Weighted clusters for the spin-1/2 Heisenberg model on the star lattice with the short diagonals of its dodecagons, J = (0.5, 0.5, 1)

Spins 1/2 sit on the infinite star lattice with the short diagonals of its dodecagons. Its 2D cell has six sites (A1 to A6), and A6(0,−1) is A6 shifted by (0,−1) cells. Each cell's 21 bonds form three symmetry classes:
class 1, J₁ = 0.5: A1–A2, A1–A4, A2–A4, A3–A5, A3–A6, A5–A6 (making triangles)
class 2, J₂ = 0.5: A1–A6(0,−1), A2–A5(−1,0), A3–A4 (making dimers)
class 3, J₃ = 1: A1–A3, A1–A3(0,−1), A1–A5(−1,0), A1–A5(0,−1), A2–A3, A2–A3(−1,0), A2–A6(−1,0), A2–A6(0,−1), A4–A5, A4–A5(−1,0), A4–A6, A4–A6(0,−1) (short diagonals, making a connected net)
H = Σ J Sᵢ·Sⱼ counts each bond once, with ħ = 1. Bound the ground-state energy per site, e.

Bounds are rounded outwards (lower ones down, upper ones up). Gaps and percentages come from the printed numbers.

Let c₁, c₂, c₃ be the means of ⟨S·S⟩ over each class. Then e = 0.5 c₁ + 0.25 c₂ + 2c₃. Adding angular momenta shows 4c₃ ≥ −3/2 on a four-arm star (A1, A3, A3(0,−1), A5(−1,0), A5(0,−1)), c₁ + 2c₃ ≥ −3/4 on a triangle (A1, A2, A3) and 3c₁ + 2c₂ + 4c₃ ≥ −7/4 on a triangular bipyramid (A1, A2, A4, A3, A5(−1,0)). Multiplying by 0.3125, 0.125 and 0.125 and summing gives e ≥ −0.7813.

Any state bounds e from above. These repeat a unit along the given cell vectors, perhaps with commuting or disjoint gates on top, so that interval arithmetic can evaluate them on the infinite lattice.
optimized unit | repeated by | e ≤
six unentangled spins | (1,0) (0,1) | −0.4375 + 10⁻⁶
six spins with 21 commuting gates exp(−iθSᶻSᶻ), one a bond, in local axes | (1,0) (0,1) | −0.5877
one 16-site and one 2-site cluster | (1,1) (1,−2) | −0.5497
one 12-site cluster joined by three 4-site gates | (1,0) (1,−2) | −0.5950

For Anderson's cluster bound, spread one cell's total couplings, 3 for c₁, 1.5 for c₂ and 12 for c₃, over the matching terms in a cluster, to make an operator W. Averaged over its symmetry copies, ⟨W⟩ = 6e in the ground state, so e ≥ λ/6 for its lowest eigenvalue λ. The weights can be tuned, and other terms added with weights that cancel over equivalent places, since neither changes that average. These are six of 47 clusters tried with tuned weights, each the best trade-off of bound and simplicity in its size range, except II, picked as a weaker contrast:
I, a triangle with two of its nine neighbours: A1, A3, A4, A2, A2(1,0)
II, a class-1 triangle with three of its nine neighbours: A1, A2, A4, A3, A5(−1,0), A6(0,−1)
III, A1 with its seven neighbours: A1, A6(0,−1), A2, A4, A3, A5(−1,0), A3(0,−1), A5(0,−1)
IV, a triangle with eight of its nine neighbours: A1, A3, A4, A2, A6(0,−1), A5, A6, A5(−1,0), A1(0,1), A5(0,−1), A3(0,−1)
V, a class-1 triangle with its nine neighbours: A1, A2, A4, A3, A5(−1,0), A6(0,−1), A5, A6, A3(−1,0), A3(0,−1), A5(0,−1), A6(−1,0)
VI, a class-2 bond with its eight neighbours and four further sites: A1, A6(0,−1), A2, A4, A3(0,−1), A5(0,−1), A3, A4(0,−1), A5(−1,0), A2(1,−1), A5, A2(0,−1), A3(−1,0), A4(1,−1)

The table has certified lower bounds on e, with the number of free weights in brackets. The gap is from a row's best bound to the best trial state's energy, relative to that energy's magnitude, 0.5950.
cluster | sites | bonds by class | equal weights | tuned weights | added pair terms | added four-site terms | gap | seconds
I | 5 | 3+1+3 | −0.8811 | −0.7547 (4) | none free | −0.7547 (5) | 27% | <0.1
II | 6 | 3+3+6 | −0.8882 | none free | none free | none free | 49% | <0.1
III | 8 | 6+3+8 | −0.7891 | −0.6784 (7) | −0.6763 (8) | −0.6750 (31) | 13% | 0.2
IV | 11 | 9+4+12 | −0.7371 | −0.6730 (22) | −0.6700 (40) | not run | 13% | 2
V | 12 | 12+3+12 | −0.6804 | −0.6717 (3) | none free | −0.6692 (11) | 12% | 0.5
VI | 14 | 10+5+16 | −0.7569 | −0.6777 (6) | −0.6696 (12) | not run | 13% | 3
On V, tuned weights close 10% of the gap from −0.6804, added pair terms none and added four-site terms 2.9%. The 5 sites of I beat the 6 of II by 0.1335.

Number the sites of V from 1 to 12. Each row's terms share its weight evenly.
for | terms | equal weight | mean in a ground state of that W | tuned weight
c₁ | 1–2, 1–3, 2–3 | 0.75 | 0.146 | 0.04
c₁ | 4–7, 4–8, 5–9, 5–12, 6–10, 6–11 | 1.5 | 0.204 | 1.84
c₁ | 7–8, 9–12, 10–11 | 0.75 | 0.250 | 1.12
c₂ | 1–6, 2–5, 3–4 | 1.5 | −0.209 | 1.5
c₃ | 1–4, 1–5, 2–4, 2–6, 3–5, 3–6 | 6 | −0.336 | 5.98
c₃ | 1–10, 1–11, 2–9, 2–12, 3–7, 3–8 | 6 | −0.393 | 6.02
Equal weights let c₃ be −0.393 on 1–10 but −0.336 on the equivalent 1–4. Tuning gives these two terms the weights 1.00 and 0.997, and both means become −0.349 in a mixture of the tuned W's lowest states. For total Sᶻ = 1, 2, 3, 4, 5, W's lowest levels are −4.0302, −4.0302, −4.0302, −1.8140, 0.8530, and no other sector goes below the least of them. With these rounded weights, interval Cholesky factorization proves W ≥ −4.0303, so e ≥ −0.6718. The table's −0.6717 comes from a separate certificate, with the weights tuned to seven decimals.

The best lower bound is the table's entry for V with added four-site terms, whose certificate isn't printed. So −0.6692 ≤ e ≤ −0.5950, which is 0.1575 to 0.2317 below the unentangled state's −0.4375. Diagonalizing 18 sites with periods (1,1) (1,−2) gives an uncertified −0.6479.
uncertified mean | optimum of cluster V | best trial state | difference × coefficient in e
c₁ | 0.1631 | 0.1913 | 0.0141
c₂ | −0.2204 | −0.2248 | −0.0011
c₃ | −0.3478 | −0.3172 | 0.0612
The last column adds up to 0.0742, which is cluster V's gap.

Retuning cluster V, without added terms, at other values of J₂ gives these bounds, beside its uncertified means:
J₂ | e ≥ | c₁ | c₂ | c₃
−0.1 | −0.6263 | 0.09 | −0.08 | −0.34
0.1 | −0.6373 | 0.12 | −0.13 | −0.35
0.3 | −0.6524 | 0.14 | −0.17 | −0.35
0.7 | −0.6953 | 0.18 | −0.26 | −0.35
0.9 | −0.7231 | 0.19 | −0.30 | −0.34
1.3 | −0.7916 | 0.20 | −0.38 | −0.32
Used as a trial state at another J₂, the original ground state has energy e + (0.5 c₂)(J₂ − 0.5), which can't be below that row's bound. Since e ≤ −0.5950, J₂ = 1.3 gives c₂ ≥ (−0.7916 + 0.5950)/0.4 ≥ −0.492 and J₂ = −0.1 gives c₂ ≤ (−0.6263 + 0.5950)/(−0.3) ≤ 0.105.